Conditions for an energy difference from 2-RDM bounds: 6 electrons in 5 orbitals of the molecule C=NN with the three bonds at N3 each 16° out of plane

The molecule CH₄N₂ (SMILES C=NN, with its heavy atoms numbered from the left), with the three bonds at N3 each 16° out of plane. Bond lengths in Å: C–N2 1.26; N2–N3 1.34. We keep 6 electrons in 5 localized RHF/cc-pVDZ orbitals, and freeze the other 18. Filled in the mean field: 1 = σ(N2–N3), 2 = sp(N2), 3 = π(C–N2). Empty: 4 = π*(C–N2), 5 = σ*(N2–N3).

H = Σ h_pq E_pq + ½ Σ (pq|rs)(E_pq E_rs − δ_qr E_ps), where E_pq = a_p†a_q + b_p†b_q, and a and b annihilate up and down electrons. Our bounds are for this finite model, defined by these rounded integrals, with h_pq = h_qp, (pq|rs) = (qp|rs) = (rs|pq) and all others zero. Repulsion integrals under 3 were replaced by their mean field. All energies are in millihartree.
h11 = −3608, h22 = −3212, h33 = −2671, h44 = −2417, h55 = −2480, h12 = −184, h13 = 7, h14 = −5, h15 = −421, h23 = −3, h25 = −42, h34 = 572, h35 = −5, h45 = −10
(11|11) = 814, (11|22) = 515, (11|33) = 420, (11|44) = 451, (11|55) = 741, (22|22) = 759, (22|33) = 466, (22|44) = 495, (22|55) = 537, (33|33) = 501, (33|44) = 500, (33|55) = 424, (44|44) = 528, (44|55) = 461, (55|55) = 737
(12|12) = 28, (13|13) = 17, (14|14) = 18, (15|15) = 188, (23|23) = 31, (24|24) = 43, (25|25) = 36, (34|34) = 149, (35|35) = 14, (45|45) = 23
(11|12) = 19, (11|14) = 5, (11|15) = 7, (11|25) = 43, (11|34) = −134, (11|35) = 3, (11|45) = 4, (22|12) = 32, (22|15) = 135, (22|34) = −161, (22|45) = 6, (33|15) = 92, (33|25) = −11, (33|34) = −34, (33|45) = 3, (44|12) = 7, (44|15) = 94, (44|34) = −40, (44|45) = 4, (55|12) = 14, (55|14) = 4, (55|15) = 10, (55|25) = 31, (55|34) = −139, (55|45) = 4
(12|15) = 15, (12|25) = 25, (12|34) = −16, (13|14) = −16, (13|23) = 9, (13|24) = −12, (13|35) = 14, (13|45) = −18, (14|23) = −11, (14|24) = 15, (14|35) = −15, (14|45) = 18, (15|25) = −9, (15|34) = −52, (15|45) = 3, (23|24) = −35, (23|35) = 6, (23|45) = −10, (24|35) = −9, (24|45) = 15, (25|34) = −9, (34|45) = −3, (35|45) = −17

Let Δ be the energy of the lowest doublet with 5 electrons less that of the lowest singlet with 6, which is an ionization energy within these orbitals. The difference of two lower bounds only estimates Δ. A rigorous window takes each lower bound against the other state's upper bound, so its width is the sum of the two gaps. Which conditions narrow it? The variational 2-RDM (two-electron reduced density matrix) lower bound, or bootstrap, is a semidefinite program. Its unknowns are the one- and two-body moments (expectation values), and it minimizes ⟨H⟩ under conditions that the true state meets. The moments that it finds, the minimizer, need not be those of any state. They can be taken real, and averaged over spin rotations. For an open shell, averaging over rotations makes the program smaller but the bound weaker. We start with the sum rules ⟨N⟩ = 6, ⟨E_pq N⟩ = 6⟨E_pq⟩ and ⟨S²⟩ = 0 for the singlet, or ⟨N⟩ = 5, ⟨E_pq N⟩ = 5⟨E_pq⟩ and ⟨S²⟩ = ¾ for the doublet, and with ⟨O†O⟩ ≥ 0 for every O that removes two electrons (the P condition), adds two (Q) or moves one (G). At each step we try further conditions, going on to larger ones, up to a limit, if none gains much. We shortlist them by their results, and from that list keep for both states the cheapest that narrows the window at least three quarters as much as the best. Where a cost differs between the states we give the larger.

For orbital 1, say, α1 = a1†a1, β1 = b1†b1, α1′ = 1 − α1, n1 = E11, m1 = 2 − n1, q1 = n1 − 1, S1 is its spin, and s1 and d1 project on single and double occupation. Numbers are computed in floating point unless they are called proved. Proved bounds are rounded outwards. Unproved energies and gains can be off by 1 in their last digit, as we round them so that they add up. Working uses the printed numbers, an expectation value given without working uses the unrounded moments, and a 0 may be a small number rounded.

The upper bounds come from trial states. Their main configurations are given as the number of electrons in each orbital, with their weights rounded down.
With 6 electrons, the lowest singlet eigenvector is at −11506.063, with 22200 95.6%, 22020 3.3%, 02202 0.64%, 12111 0.19%, 20220 0.10%, 20202 0.03%.
With 5 electrons, the lowest doublet eigenvector is at −11060.820, with 21200 75.8%, 22100 7.7%, 21110 7.2%, 12200 5.6%, 21020 1.3%, 11201 0.83%.
They put Δ at 445.243.

Step 1. P, Q and G leave gaps of 2.167 and 7.619. So the difference of the two lower bounds has an error of −5.452, and the window on Δ has width 9.786.

We look at the singlet. We show a few of the moments, rounded, in units of 10⁻⁴. We mostly pick ones that differ a lot from the trial state's, or that a test below depends on.
moment | meaning | trial state | minimizer
d5 | σ*(N2–N3) doubly occupied | 74 | 85
m1m3 | holes in σ(N2–N3) times holes in π(C–N2) | 30 | 72
m1n4 | holes in σ(N2–N3) times electrons in π*(C–N2) | 33 | 92
n4n5 | electrons in π*(C–N2) times electrons in σ*(N2–N3) | 34 | 105
E51² | a pair from σ(N2–N3) to σ*(N2–N3) | −1630 | −1697
E31E54 | electrons from σ(N2–N3) to π(C–N2) and from π*(C–N2) to σ*(N2–N3) | 206 | 304
E41E53 | electrons from σ(N2–N3) to π*(C–N2) and from π(C–N2) to σ*(N2–N3) | 82 | 362
Against the trial state, the minimizer changes the terms of H that move no electrons by +2.68. Among the others, it saves most on moving two electrons from σ(N2–N3) and π(C–N2) to π*(C–N2) and σ*(N2–N3) (−1.52), then a pair from σ(N2–N3) to σ*(N2–N3) (−1.25), then a pair from sp(N2) to σ*(N2–N3) (−0.85).
With K = n4 + n5 electrons excited, ⟨K(K − 1)⟩/⟨K⟩ would be 1 for double excitations alone. It is 1.03 in the trial state and 1.19 in the minimizer, whose excitations come in larger bunches.

To find the numbered tests, we scan thousands of simple inequalities at the minimizer, and pick a few that it breaks, favouring short ones with a large estimated gain.

Erdahl's T2 condition is ⟨O†O + OO†⟩ ≥ 0 for any sum O of products of a creator followed by two annihilators. The three-body terms cancel.
(1) This tests the amplitude for moving two electrons from σ(N2–N3) and π*(C–N2) to π(C–N2) and σ*(N2–N3) with the T2 operators u = b5†a1a5, v = b4†a3a5 and w = b5†a3a4, writing (u,v) for ⟨u†v + vu†⟩.
(u,u) = ⟨α1α5β5′ + α1′α5′β5⟩ = ⟨α5 − α1′α5 + α1′β5 − α5β5⟩ = 91 − 84 + 80 − 85 = 2
(v,v) = ⟨α3β4′α5 + α3′β4α5′⟩ = ⟨α5 + α3′β4 − α3′α5 − β4α5⟩ = 91 + 350 − 16 − 29 = 396
(w,w) = ⟨α3α4β5′ + α3′α4′β5⟩ = ⟨α4 − α3′α4 + α3′β5 − α4β5⟩ = 375 − 354 + 19 − 29 = 11
(u,v) = ⟨−a3†b5†b4a1⟩ = −67
(u,w) = ⟨a1†a5†a4a3⟩ = 0
(v,w) = ⟨−a5†b5†b4a4⟩ = −14
For O = 7u + v + w, (O,O) = 49(2) + 396 + 11 + 14(−67) + 14(0) + 2(−14) = −461, which is impossible. The trial state gives 149. Mixing in 461/610 ≈ 76% of the trial state would repair it, so alone it can close at most that much of the gap.

We look at the doublet.
moment | meaning | trial state | minimizer
d4 | π*(C–N2) doubly occupied | 153 | 231
q2 | excess electrons in sp(N2) | 1383 | 2298
s2 | sp(N2) singly occupied | 8594 | 7645
m3n4 | holes in π(C–N2) times electrons in π*(C–N2) | 1391 | 1465
E51² | a pair from σ(N2–N3) to σ*(N2–N3) | −1393 | −1578
Against the trial state, the minimizer changes the terms of H that move no electrons by −12.73. Among the others, it saves most on moving a pair from σ(N2–N3) to σ*(N2–N3) (−3.48), then a pair from π(C–N2) to π*(C–N2) (−2.58), then two electrons from σ(N2–N3) and π(C–N2) to π*(C–N2) and σ*(N2–N3) (−2.37).

(2) W = 3 S3·S4 − 5 S2·S4 vanishes unless π*(C–N2) has an unpaired electron. If only orbital 3 has one too, W ≥ −9/4, and if only 2 has, W ≥ −5/4. If both have, W is −½ in the quartet and −3 or 4 in the doublets. So W ≥ −3 s4.
⟨3 s4 + 3 S3·S4 − 5 S2·S4⟩ = 3(565) + 3(−389) − 5(214) = −542, which is impossible. The trial state gives 137.

(3) X = α3′ + β3′ − α4 takes integer values, so X(X − 1) ≥ 0.
⟨½X(X − 1)⟩ = ⟨α4 + α3′β3′ − α3′α4 − β3′α4⟩ = 514 + 160 − 496 − 236 = −58, which is impossible. The trial state gives 5.7.

T1 is like T2, but for products of three annihilators. T2′ extends T2 by letting each of its two squares add its own single annihilators, on any of the same orbitals, to O. Braces limit O to some orbitals. Three sets in braces give the orbitals for each of O's three factors. Doublet or quartet limits O to that spin.
A condition's cost is its number of Lagrange multipliers: one for an equation or inequality, and r(r + 1)/2 for each spin block with r rows, which makes 1000 for P, Q and G. Its gain is the rise in the bound when we add it and solve again.
To search for good orbitals for a type of condition, we estimate the gains of many choices for one state, solve with up to three of the most promising, and list the best for that state. Other candidates may just take the orbitals of a numbered test. In all we solve with 24 conditions, and list 13.
condition | cost | singlet's gain | doublet's gain | error | width
(1) alone | 1 | 0.411 | 0.335 | −5.528 | 9.040
quartet T2 on {1,2} | 3 | 0.000 | 0.000 | −5.452 | 9.786
(1) with any coefficients | 6 | 0.420 | 0.433 | −5.439 | 8.933
(3) for every choice of orbitals | 20 | 0.001 | 0.505 | −4.948 | 9.280
quartet T2 on {1,3}†{1,5}{4,5} | 21 | 0.236 | 0.000 | −5.688 | 9.550
T2 on {3,4}†{5}{1,5} | 24 | 0.398 | 0.227 | −5.623 | 9.161
doublet T2 on {3,4}†{2,4}{2,4} | 36 | 0.000 | 0.378 | −5.074 | 9.408
(2) for every choice of orbitals | 60 | 0.026 | 0.763 | −4.715 | 8.997
quartet T2 on {4,5}†{1,4,5}{3,4,5} | 78 | 0.510 | 0.764 | −5.198 | 8.512
T2′ on {2,4} | 81 | 0.006 | 0.038 | −5.420 | 9.742
quartet T2 on {2,4,5}†{2,4,5}{3,4,5} | 171 | 0.040 | 1.397 | −4.095 | 8.349
T2 on {1,4,5}†{5}{1,2,3} | 216 | 0.482 | 0.871 | −5.063 | 8.433
T1 on {1,2,3,4} | 220 | 0.010 | 3.110 | −2.352 | 6.666
We keep T1 on {1,2,3,4}, and the gaps become 2.157 and 4.509.

Step 2. The doublet has the larger gap.
moment | meaning | trial state | minimizer
d5 | σ*(N2–N3) doubly occupied | 54 | 81
q2 | excess electrons in sp(N2) | 1383 | 1889
s2 | sp(N2) singly occupied | 8594 | 8081
S2·S5 | spin correlation of sp(N2) and σ*(N2–N3) | 17 | 43
E51² | a pair from σ(N2–N3) to σ*(N2–N3) | −1393 | −1536

The negative eigenvalues of the whole T1 matrix, over spin orbitals, add up to −559 in those units, with most weight on products of the orbitals 145 (22%), 125 (16%), 135 (14%) and 234 (9%). Those of T2 add up to −2338, led by 3†15 (6%), 4†15 (6%), 5†35 (6%) and 2†15 (6%).

(4) The spin of sp(N2) can couple to σ*(N2–N3) only while that holds one electron, and S2·S5 is −¾ in a singlet and ¼ in a triplet. So S2·S5 ≤ ¼ s5.
⟨¼ s5 − S2·S5⟩ = ¼(94) − 43 = −19.5, which is impossible. The trial state gives 12. So alone it can close at most 19.5/31.5 ≈ 62% of the gap.

(5) This tests the amplitude for moving two electrons from σ(N2–N3) and π*(C–N2) to π(C–N2) and σ*(N2–N3) with the T2 operators u = b5†a1a5, v = b4†a3a5 and w = b4†a1a4.
(u,u) = ⟨α1α5β5′ + α1′α5′β5⟩ = ⟨α5 − α1′α5 + α1′β5 − α5β5⟩ = 128 − 119 + 78 − 81 = 6
(v,v) = ⟨α3β4′α5 + α3′β4α5′⟩ = ⟨α5 + α3′β4 − α3′α5 − β4α5⟩ = 128 + 202 − 44 − 40 = 246
(w,w) = ⟨α1α4β4′ + α1′α4′β4⟩ = ⟨α4 − α1′α4 + α1′β4 − α4β4⟩ = 529 − 51 + 44 − 161 = 361
(u,v) = ⟨−a3†b5†b4a1⟩ = −63
(u,w) = ⟨−a4†b5†b4a5⟩ = −1
(v,w) = ⟨a3†a5†a4a1⟩ = 152
For O = 11u + 3v − w, (O,O) = 121(6) + 9(246) + 361 + 66(−63) − 22(−1) − 6(152) = −1747, which is impossible. The trial state gives 1266. So alone it can close at most 1747/3013 ≈ 58% of the gap.

We can ask that a few orbitals have a positive reduced density matrix, with only the electron numbers and spins that the other orbitals can complete. Its higher moments are new unknowns, shared with any other condition on those orbitals.
We solve with 14 conditions, and list 8.
condition | cost | singlet's gain | doublet's gain | error | width
(5) alone | 1 | 0.197 | 0.258 | −2.291 | 6.211
(4) alone | 1 | 0.000 | 0.065 | −2.287 | 6.601
density matrix of {2,5} | 15 | 0.001 | 0.074 | −2.279 | 6.591
quartet T2 on {1,2,5} | 45 | 0.149 | 0.173 | −2.328 | 6.344
quartet T2 on {3,4,5}†{1,5}{3,5} | 45 | 0.580 | 0.337 | −2.595 | 5.749
T2 on {4,5}†{5}{1,3} | 46 | 0.547 | 0.190 | −2.709 | 5.929
T2 on {3,4,5}†{5}{1,3,4} | 216 | 0.832 | 0.250 | −2.934 | 5.584
T1 on {1,2,4,5} | 220 | 0.615 | 1.177 | −1.790 | 4.874
We keep T1 on {1,2,4,5}, and the gaps become 1.542 and 3.332.

Step 3. The doublet has the larger gap. The unit is now 10⁻⁵.
moment | meaning | trial state | minimizer
d5 | σ*(N2–N3) doubly occupied | 537 | 710
q2 | excess electrons in sp(N2) | 13829 | 16807
s2 | sp(N2) singly occupied | 85940 | 82889
q2m3 | excess electrons in sp(N2) times holes in π(C–N2) | 8459 | 11471
E51² | a pair from σ(N2–N3) to σ*(N2–N3) | −13926 | −14997

(6) This tests the amplitude for moving two electrons from π(C–N2) and π*(C–N2) to σ(N2–N3) and σ*(N2–N3) with the T1 operators u = a1a2a5, v = a2a3a4 and w = a1a3a4.
(u,u) = ⟨α1α2α5 + α1′α2′α5′⟩ = ⟨α1′ − α1′α2 − α1′α5 + α2α5⟩ = 4113 − 3686 − 1136 + 711 = 2
(v,v) = ⟨α2α3α4 + α2′α3′α4′⟩ = ⟨α3′ − α2α3′ + α2α4 − α3′α4⟩ = 10898 − 9368 + 3366 − 4893 = 3
(w,w) = ⟨α1α3α4 + α1′α3′α4′⟩ = ⟨α4 + α1′α3′ − α1′α4 − α3′α4⟩ = 5417 + 479 − 489 − 4893 = 514
(u,v) = ⟨−a1†a5†a4a3⟩ = −43
(u,w) = ⟨a2†a5†a4a3⟩ = 123
(v,w) = ⟨−a2†a1α3′ + a2†a1α4⟩ = −443 + 427 = −16
For O = 6u + 4v − w, (O,O) = 36(2) + 16(3) + 514 + 48(−43) − 12(123) − 8(−16) = −2778, which is impossible. The trial state gives 1021.

(7) This tests the amplitude for moving two electrons from σ(N2–N3) and π*(C–N2) to π(C–N2) and σ*(N2–N3) with the T2 operators u = b5†a1a5 and v = b4†a3a5.
(u,u) = ⟨α1α5β5′ + α1′α5′β5⟩ = ⟨α5 − α1′α5 + α1′β5 − α5β5⟩ = 1190 − 1136 + 712 − 710 = 56
(v,v) = ⟨α3β4′α5 + α3′β4α5′⟩ = ⟨α5 + α3′β4 − α3′α5 − β4α5⟩ = 1190 + 2085 − 327 − 317 = 2631
(u,v) = ⟨−a3†b5†b4a1⟩ = −544
For O = 6u + v, (O,O) = 36(56) + 2631 + 12(−544) = −1881, which is impossible. The trial state gives 2971. So alone it can close at most 1881/4852 ≈ 39% of the gap.

We solve with 24 conditions, and list 10. From a long list like this one we also drop some at random, but never the best of all for that state.
condition | cost | singlet's gain | doublet's gain | error | width
(7) alone | 1 | 0.319 | 0.078 | −2.031 | 4.477
(6) with any coefficients | 6 | 0.000 | 0.076 | −1.714 | 4.798
T1 on {1,3,5} | 37 | 0.000 | 0.108 | −1.682 | 4.766
(7) for every choice of orbitals | 120 | 0.319 | 0.078 | −2.031 | 4.477
T1 on {1,3,4,5} | 220 | 0.355 | 0.613 | −1.532 | 3.906
density matrices of {1,2,5}, {1,3,5} and {3,4,5} | 309 | 0.505 | 0.734 | −1.561 | 3.635
T2 on {4,5}†{1,2,3}{2,3,5} | 484 | 0.495 | 0.603 | −1.682 | 3.776
T2′ on {1,3,5} | 606 | 0.013 | 0.283 | −1.520 | 4.578
quartet T2 on {1,2,4,5}†{1,3,4,5}{2,3,4,5} | 820 | 1.308 | 1.204 | −1.894 | 2.362
all of T1 | 875 | 1.046 | 2.189 | −0.647 | 1.639
We keep quartet T2 on {1,2,4,5}†{1,3,4,5}{2,3,4,5}, and the gaps become 0.234 and 2.128.

Step 4. The doublet has the larger gap. The unit is now 10⁻⁴.
moment | meaning | trial state | minimizer
m3 | holes in π(C–N2) | 1876 | 2036
q2 | excess electrons in sp(N2) | 1383 | 1536
s2 | sp(N2) singly occupied | 8594 | 8438
E51² | a pair from σ(N2–N3) to σ*(N2–N3) | −1393 | −1436
E51E43 | electrons from σ(N2–N3) to σ*(N2–N3) and from π(C–N2) to π*(C–N2) | 344 | 424

We solve with 9 conditions, and list 4.
condition | cost | singlet's gain | doublet's gain | error | width
T1 on {2,3,4,5} | 220 | 0.000 | 0.111 | −1.783 | 2.251
quartet T2 on {2,3,4,5} | 300 | 0.001 | 0.031 | −1.864 | 2.330
density matrix of {2,3,4,5} | 750 | 0.080 | 1.062 | −0.912 | 1.220
quartet T2 | 1275 | 0.133 | 0.253 | −1.774 | 1.976
We keep the density matrix of {2,3,4,5}, and the gaps become 0.154 and 1.066.

Step 5. The doublet has the larger gap.
moment | meaning | trial state | minimizer
m3 | holes in π(C–N2) | 1876 | 2001
q2 | excess electrons in sp(N2) | 1383 | 1493
s2 | sp(N2) singly occupied | 8594 | 8482
E51² | a pair from σ(N2–N3) to σ*(N2–N3) | −1393 | −1420
E51E43 | electrons from σ(N2–N3) to σ*(N2–N3) and from π(C–N2) to π*(C–N2) | 344 | 420

We solve with 6 conditions, and list 4.
condition | cost | singlet's gain | doublet's gain | error | width
density matrix of {1,2,4,5} | 750 | 0.082 | 0.545 | −0.449 | 0.593
all of T1 | 875 | 0.042 | 0.343 | −0.611 | 0.835
doublet T2 on {1,3,4,5}†{1,5}{1,2,3,5} | 1176 | 0.000 | 0.052 | −0.860 | 1.168
quartet T2 | 1275 | 0.068 | 0.128 | −0.852 | 1.024
We keep the density matrix of {1,2,4,5}, and the gaps become 0.072 and 0.521.

For comparison, P, Q and G would leave 0.496 and 1.143 with all of T1 at a cost of 875, or 0.014 and 0.154 with all of T2′ at a cost of 10455.

For the member of the multiplet with Sz = S, which S₊ annihilates, instead of the average over rotations, P, Q and G alone would cost 2795 and leave an energy gap of 2.347 for the doublet.

For the conditions that we kept, the Lagrange multipliers write H as a constant plus terms with nonnegative expectation values (a sum-of-squares certificate, too long to print). Rounding them and the trial states, checking in exact arithmetic and rounding the result outwards proves −11506.135 ≤ E(singlet) ≤ −11506.062 and −11061.342 ≤ E(doublet) ≤ −11060.820.
So 444.720 ≤ Δ ≤ 445.315.